Quantum free energy of a crystal with the fluorite structure at T = 1/4

An infinite crystal has lattice vectors (0, 2, 2), (2, 0, 2) and (2, 2, 0), with A of mass 1 at (0, 0, 0) and B of mass 3 at (1, 1, 1), (3, 3, 3). Each pair along a unit vector n has energy ½κ(n·(u − u′))² in its displacements, with κ = 3 at distance √3 and κ = 2 at distance 2. With ħ and Boltzmann's constant 1, bound W, the excess of the quantum over the classical free energy per mode.

Bounds are rounded outwards (lower ones down, upper ones up), and the gaps between them come from the printed numbers.

W is the mean of g = T ln(sinh y/y), y = 2√x, over the eigenvalues x = ω² of D, the matrix of force constants with each row divided by the mass of its site. As a sum of T ln(1 + x/ν²) over Matsubara frequencies ν, g(x) has derivatives of alternating sign. Since (a − b)² ≤ 2a² + 2b² for each spring, x is at most twice the highest ω² of one atom with the rest clamped, so x ≤ 16.

Site A has eight springs of 3 to mass 3, so its own block of D has eigenvalues 8, 8, 8 and it adds to tr D² 3×8² + 8×3 = 216.
Each of the two sites B has four springs of 3 to mass 1 and six springs of 2 to mass 3, so its own block of D has eigenvalues 8/3, 8/3, 8/3 and it adds to tr D² 3×(8/3)² + 4×3 + 6×4/9 = 36.

For k = 0, 1, …, the moments mₖ = ⟨xᵏ⟩ begin 1, 40/9, 32, 22288/81, 607712/243, 5623840/243, 157207264/729. The means of (16 − x)xᵏ begin 104/9, 352/9, 19184/81, 462112/243, 4099552/243, 112737056/729.

A Gauss, Radau or Lobatto rule replaces the spectrum by a few weighted nodes with the same moments up to order K, fixing none, one or both ends of x's range as nodes. The others are the roots of a polynomial that is orthogonal under the weight which vanishes at those ends. The rule integrates a Hermite interpolant of g, whose remainder has one sign, so rules with a node at 0 give lower bounds and the others upper bounds.
K = 1: Lobatto gives (13/18) g(0) + (5/18) g(16), so W ≥ 0.363.
   Gauss gives g(40/9), so W ≤ 0.522.
K = 2: Radau gives (31/81) g(0) + (50/81) g(36/5), so W ≥ 0.461.
   Radau gives (338/369) g(44/13) + (31/369) g(16) ≈ 0.3854 + 0.1098, so W ≤ 0.496.
K = 3: Lobatto gives (625/1962) g(0) + 0.6495 g(109/18) + (103/3222) g(16) ≈ 0 + 0.4278 + 0.0418, so W ≥ 0.469.
   Gauss, from the roots of 558x² − 6057x + 9064, gives 0.63521 g(1.7924) + 0.3648 g(9.062) ≈ 0.1580 + 0.3221, so W ≤ 0.481.
K = 4: Radau, from the roots of 10197x² − 118398x + 221158, gives 0.09608 g(0) + 0.567831 g(2.33917) + 0.33609 g(9.2719) ≈ 0 + 0.17680 + 0.30165, so W ≥ 0.4784.
   Radau, from the roots of 61875x² − 651594x + 937222, gives 0.6191 g(1.719) + 0.37752 g(8.8119) + 0.003345 g(16) ≈ 0.14855 + 0.32680 + 0.00437, so W ≤ 0.4798.
K = 5: Lobatto, from the roots of 4217499x² − 48307314x + 87460610, gives 0.08588 g(0) + 0.57143 g(2.2541) + 0.34216 g(9.1999) + 0.0005341 g(16) ≈ 0 + 0.17251 + 0.30541 + 0.00070, so W ≥ 0.47862.
   Gauss, from the roots of 860571x³ − 11858706x² + 38925762x − 30319936, gives 0.375362 g(1.14534) + 0.300999 g(3.29287) + 0.32364 g(9.3418) ≈ 0.063093 + 0.123889 + 0.292030, so W ≤ 0.47902.

Gaps are relative to the last row's midpoint, W ≈ 0.479, and K = 9 is skipped.
K | W ≥ | W ≤ | gap/W
6 | 0.47885 | 0.47898 | 0.027%
7 | 0.478888 | 0.478935 | 0.0098%
8 | 0.478920 | 0.478932 | 0.0025%
10 | 0.47892374 | 0.47892459 | 0.00018%
11 | 0.47892390 | 0.47892424 | 7.1×10⁻⁵%
These rules and 12 exact moments took 1 s. The Wigner–Kirkwood series begins 20/27 − 32/45 + 50944/32805 − 694528/164025 ≈ −2.652, with growing terms from the second on. At K = 8, knowing only x ≤ 32 gives W ≤ 0.478934, and having no ceiling W ≤ 0.478935, which multiply the gap by 1.2 and 1.3.

The derivatives of √x alternate too, so the K = 11 rules put the zero-point energy per mode at 0.9652 ≤ ⟨ω⟩/2 ≤ 0.9668.